H₅⁴⁺ as a bow tie, lowest π state: a lower bound from the local energy of a combination of Slater functions

An electron moves around these fixed nuclei, with positions (x, y, z) in bohr:
  1: charge 1 at (0, 0, 0)
  2: charge 1 at (5.22, 2.4, 0)
  3: charge 1 at (5.22, −2.4, 0)
  4: charge 1 at (−5.22, 2.4, 0)
  5: charge 1 at (−5.22, −2.4, 0)
E is the lowest level that is odd in z. In atomic units, without the constant repulsion between the nuclei, H = −∇²/2 + V, where V is the sum over the nuclei of −(charge)/(distance from the nucleus). The lowest such state is χ = z times a positive function, as it has no nodes beyond those that its symmetry forces. Since ∇²χ = 0, ∇²(χf) = χΔf, where Δf = ∇²f + 2∇χ·∇f/χ.
A variational calculation with many Gaussians gives E ≈ −0.7591 (computed). The task is to prove a lower bound without a basis set.

Terms that are alike share a coefficient, and are written as sums:
  Σ is over all the nuclei
  Σ_A is over nucleus 1
  Σ_B is over nuclei 2, 3, 4 and 5
  Σ_K is over the pairs (2, 3) and (4, 5), 4.8 apart
  Σ_L is over the pairs (1, 2), (1, 3), (1, 4) and (1, 5), 5.7 apart
  Σ_T is over the triples (1, 2, 3) and (1, 4, 5)
Inside a sum, a, b and d are the electron's distances from the first, second and third nucleus. So |∇a| = 1 and Δa = 4/a, and c = ∇a·∇b is the cosine of the angle between the directions to the two nuclei. Also r² = x² + y² + z².

For a positive function P, which may have cusps but no kink across a surface, the local energy of φ = χP is
  W = Hφ/φ = V − ΔP/(2P).
For any state ψ of this symmetry, integration by parts gives ⟨ψ|H − W|ψ⟩ = ∫|∇ψ − ψ∇φ/φ|²/2 ≥ 0, so E ≥ inf W (Barta's inequality). If P is a linear combination of fixed functions, W ≥ a given bound is one linear constraint on the coefficients for each point, so the best bound comes from linear programs, and needs no integrals. Only a few constraints are active. Adding a multiple of f to P changes W at the rate ((V − W)f − Δf/2)/P. The sum of these rates, weighted by the active constraints' Lagrange multipliers, is the rate at which the best bound starts to change, so it gives the coefficient's sign. The exception is an f that outgrows P far away, as a negative coefficient would then make P negative. Limits are for ε → 0⁺. Where W diverges, the constraint is that its leading coefficient is not negative, and the rates are those of that coefficient. The rates use the printed coefficients. Multipliers and optimized values are only computed. The multipliers add up to 1, apart from those where W diverges, and negligible ones are left out. “Proved” means that P > 0 and W ≥ the bound were verified for all configurations by interval arithmetic on boxes, with 1/r as a coordinate far away, and with each pole bounded through its coefficient. Proved bounds are rounded down, and the gaps and their percentages come from the bounds and E as printed.

Far away, W tends to −k²/2 if P falls off as exp(−kr), so the bound can only approach E if k ≤ √(−2E) ≈ 1.23. Start with equal orbitals on all the nuclei, P = Σ(exp(−a)). At a nucleus, W has a pole with coefficient 2/P minus the charge. For one nucleus of each kind:
  nucleus 1: P ≈ 1.013, coefficient 0.974
  nucleus 2: P ≈ 1.011, coefficient 0.978
No pole is negative, and E ≥ −1.05 is proved, which leaves a gap of 0.29 to the computed E. W is lowest at (3.1, 0, 0), 3.1 from nucleus 1, which is constraint (1).

Each new term comes from a scan of simple ones, with exponents and constants sized from the variational calculation. Every candidate in turn is added, with all the coefficients roughly optimized, and is set aside if that fails or makes them very large. One of the rest is picked by how close its bound comes to the computed E, with a penalty for a long formula. The other candidates shown are sampled afterwards, favouring those that gain, but leaving out any that beat it or nearly tie. Pairs of the candidates shown are tried too, though some may be skipped. A pair is kept only if it looks clearly better than those tried that include the term picked and have no tiny coefficient. The search also tries dropping a term that it added earlier. These tries are reported only when they are adopted.

Round 1. About 80 candidates are tried for a term βf, including these:
  f = Σ_B(exp(−1.5a)), Δf = Σ_B((2.25 − 6/a) exp(−1.5a)).
  f = Σ_K(exp(−0.75a − 0.75b)), Δf = Σ_K((−3/a − 3/b + 1.125 + 1.125c) exp(−0.75a − 0.75b)).
  f = Σ_A(a³ exp(−a)), Δf = Σ_A((18a − 10a² + a³) exp(−a)). It outgrows P far away, so β ≥ 0.
  f = Σ_T((a + b + d) exp(−0.34a − 0.34b − 0.34d)).
With all the coefficients optimized again:
  f | rate at (1) | best β | bound
  Σ_B(exp(−1.5a)) | −0.041 | −0.49 | −1.026
  Σ_K(exp(−0.75a − 0.75b)) | 0.020 | 10 | −1.001
  Σ_A(a³ exp(−a)) | 0.48 | 0.032 | −1.038
  Σ_T((a + b + d) exp(−0.34a − 0.34b − 0.34d)) | 0.90 | 0.82 | −0.852
Keep Σ_T((a + b + d) exp(−0.34a − 0.34b − 0.34d)), so that P = Σ(exp(−a)) + β Σ_T((a + b + d) exp(−0.34a − 0.34b − 0.34d)).
With β = 0.8, E ≥ −0.854 is proved, which leaves a gap of 0.095.
At the optimum, the active constraints are:
  (1) (0, 2.8, 0), 2.8 from nucleus 1: multiplier 0.97
  (2) (2.3, 0, 0), 2.3 from nucleus 1: multiplier 0.03

Round 2. About 70 candidates are tried for a term γf, including these:
  f = Σ_L(exp(−0.8a − 0.2b)), Δf = Σ_L((−3.2/a − 0.8/b + 0.04(17 + 8c)) exp(−0.8a − 0.2b)).
  f = z² exp(−√(10 + r²))/(10 + r²), Δf = (6/(10 + r²) − 9z²/((10 + r²)√(10 + r²)) − 18z²/(10 + r²)² + r²z²/(10 + r²)² + 5r²z²/((10 + r²)²√(10 + r²)) + 8r²z²/(10 + r²)³) exp(−√(10 + r²)).
  f = Σ_L(ab exp(−0.75a − 0.75b)), Δf = Σ_L((4a/b + 4b/a − 1.5a(3 + c) − 1.5b(3 + c) + 2c + 1.125ab(1 + c)) exp(−0.75a − 0.75b)).
  f = Σ_A(a² exp(−a)), Δf = Σ_A((10 − 8a + a²) exp(−a)). It outgrows P far away, so γ ≥ 0.
  f = Σ_A(a² exp(−1.5a)), Δf = Σ_A((10 − 12a + 2.25a²) exp(−1.5a)).
With all the coefficients optimized again:
  f | rates at (1), (2) | weighted sum | best γ | bound
  Σ_L(exp(−0.8a − 0.2b)) | 0.054, 0.057 | 0.054 | 2.7 | −0.819
  z² exp(−√(10 + r²))/(10 + r²) | −0.012, −0.0087 | −0.012 | −0.95 | −0.842
  Σ_L(ab exp(−0.75a − 0.75b)) | 0.051, 0.089 | 0.052 | 0.67 | −0.823
  Σ_A(a² exp(−a)) | 0.31, −0.082 | 0.30 | 0.019 | −0.850
  Σ_A(a² exp(−1.5a)) | 0.13, 0.065 | 0.13 | 0.36 | −0.827
Keep Σ_L(exp(−0.8a − 0.2b)), so that P = Σ(exp(−a)) + β Σ_T((a + b + d) exp(−0.34a − 0.34b − 0.34d)) + γ Σ_L(exp(−0.8a − 0.2b)).
With γ = 2.7 and β = 3, E ≥ −0.821 is proved, which leaves a gap of 0.062.
At the optimum, the active constraints are:
  (1) (0, 3.3, 0), 3.3 from nucleus 1: multiplier 0.71
  (2) (4, 1.2, 0), 1.7 from nucleus 2: multiplier 0.29

Round 3. So far k = 1. Try other values in P = Σ(exp(−ka)) + β Σ_T((a + b + d) exp(−ka/3 − kb/3 − kd/3)) + γ Σ_L(exp(−0.8ka − 0.2kb)), with k/3 rounded up to two digits, optimizing the coefficients for each:
  k = 0.88: −0.872
  k = 0.98: set aside (meaning that the optimization failed, or made a coefficient far larger)
  k = 1: −0.819
  k = 1.1: set aside
  k = 1.2: set aside
So k stays at 1.

Round 4. About 70 candidates are tried for a term δf, including these:
  f = Σ_A(exp(−a)/(10 + a)), Δf = Σ_A((−4/(a(10 + a)) + 1/(10 + a) − 4/(a(10 + a)²) + 2/(10 + a)² + 2/(10 + a)³) exp(−a)).
  f = exp(−√(10 + r²)), Δf = (r²/(10 + r²) + r²/((10 + r²)√(10 + r²)) − 5/√(10 + r²)) exp(−√(10 + r²)).
  f = Σ_L(ab exp(−0.75a − 0.75b)).
  f = exp(−√(30 + r²)), Δf = (r²/(30 + r²) + r²/((30 + r²)√(30 + r²)) − 5/√(30 + r²)) exp(−√(30 + r²)).
  f = Σ_K((a² − b²) exp(−1.5a) + (b² − a²) exp(−1.5b)), Δf = Σ_K((−12a + 6b²/a + 2.25a² − 2.25b² + 6bc) exp(−1.5a) + (6a²/b − 12b − 2.25a² + 6ac + 2.25b²) exp(−1.5b)).
With all the coefficients optimized again:
  f | rates at (1), (2) | weighted sum | best δ | bound
  Σ_A(exp(−a)/(10 + a)) | −0.00021, −0.00040 | −0.00027 | −22 | −0.812
  exp(−√(10 + r²)) | 0.0018, −0.0014 | 0.00087 | 7.8 | −0.812
  Σ_L(ab exp(−0.75a − 0.75b)) | 0.0083, −0.00024 | 0.0058 | 1.3 | −0.808
  exp(−√(30 + r²)) | 0.00031, −0.00023 | 0.00015 | 27 | −0.817
  Σ_K((a² − b²) exp(−1.5a) + (b² − a²) exp(−1.5b)) | 0.020, 0.45 | 0.14 | 0.013 | −0.818
Keep Σ_L(ab exp(−0.75a − 0.75b)), so that P = Σ(exp(−a)) + β Σ_T((a + b + d) exp(−0.34a − 0.34b − 0.34d)) + γ Σ_L(exp(−0.8a − 0.2b)) + δ Σ_L(ab exp(−0.75a − 0.75b)).
With δ = 1.3, γ = 0.9 and β = 1.3, E ≥ −0.81 is proved, which leaves a gap of 0.051.
At the optimum, the active constraints are:
  (1) (0, 0, 3.1), 3.1 from nucleus 1: multiplier 0.49
  (2) (4.6, 0.8, 0), 1.7 from nucleus 2: multiplier 0.34
  (3) (0, 3.4, 0), 3.4 from nucleus 1: multiplier 0.15
  (4) (4.9, 0, 0), 2.4 from nuclei 2 and 3: multiplier 0.02

Round 5. About 70 candidates are tried for a term ηf, including these:
  f = Σ_L((b − a) exp(−b)), Δf = Σ_L((−4/a + 4/b − 6 + 4a/b − a + b + 2c) exp(−b)).
  f = Σ_L((a + b)² exp(−0.5a − 0.5b)), Δf = Σ_L((8(a + b)/a − 2(a + b)²/a + 8(a + b)/b − 2(a + b)²/b + 4(1 + c) − 4(1 + c)(a + b) + 0.5(1 + c)(a + b)²) exp(−0.5a − 0.5b)). It outgrows P far away, so η ≥ 0.
  f = x² exp(−√(30 + r²))/(30 + r²), Δf = (2/(30 + r²) − 9x²/((30 + r²)√(30 + r²)) − 18x²/(30 + r²)² + r²x²/(30 + r²)² + 5r²x²/((30 + r²)²√(30 + r²)) + 8r²x²/(30 + r²)³) exp(−√(30 + r²)).
  f = Σ_B(a exp(−a)), Δf = Σ_B((4/a − 6 + a) exp(−a)). It outgrows P far away, so η ≥ 0.
  f = Σ_A(exp(−a)), Δf = Σ_A((1 − 4/a) exp(−a)).
  f = Σ_K((a² − b²) exp(−1.5a) + (b² − a²) exp(−1.5b)).
  f = x² exp(−1.5√(30 + r²)), Δf = (2 + 2.25r²x²/(30 + r²) + 1.5r²x²/((30 + r²)√(30 + r²)) − 13.5x²/√(30 + r²)) exp(−1.5√(30 + r²)).
With all the coefficients optimized again:
  f | rates at (1), (2), (3), (4) | weighted sum | best η | bound
  Σ_L((b − a) exp(−b)) | −0.0036, 0.11, 0.013, 0.20 | 0.042 | 0.054 | −0.807
  Σ_L((a + b)² exp(−0.5a − 0.5b)) | 0.44, −0.87, 0.49, −0.62 | −0.019 | no gain (meaning under about 1% of what is left to gain)
  x² exp(−√(30 + r²))/(30 + r²) | −0.00012, −0.000045, −0.00011, −0.000029 | −0.000091 | −120 | −0.800
  Σ_B(a exp(−a)) | −0.021, −0.011, −0.023, −0.0086 | −0.018 | no gain
  Σ_A(exp(−a)) | 0.0021, −0.0060, −0.0029, −0.0047 | −0.0015 | −1.1 | −0.807
  Σ_K((a² − b²) exp(−1.5a) + (b² − a²) exp(−1.5b)) | 0.0031, 1.2, 0.038, 0.94 | 0.43 | 0.011 | −0.806
  x² exp(−1.5√(30 + r²)) | −0.00021, −0.000059, −0.00018, −0.000040 | −0.00015 | −65 | −0.802
Keep x² exp(−√(30 + r²))/(30 + r²), so that P = Σ(exp(−a)) + β Σ_T((a + b + d) exp(−0.34a − 0.34b − 0.34d)) + γ Σ_L(exp(−0.8a − 0.2b)) + δ Σ_L(ab exp(−0.75a − 0.75b)) + ηx² exp(−√(30 + r²))/(30 + r²).
With η = −120, δ = 1.1, γ = 0.7 and β = 1.46, E ≥ −0.801 is proved, which leaves a gap of 0.042.

In all, P = Σ(exp(−a)) + 1.46 Σ_T((a + b + d) exp(−0.34a − 0.34b − 0.34d)) + 0.7 Σ_L(exp(−0.8a − 0.2b)) + 1.1 Σ_L(ab exp(−0.75a − 0.75b)) − 120x² exp(−√(30 + r²))/(30 + r²)
gives E ≥ −0.801. The gap is 5.5% of the binding energy, −E.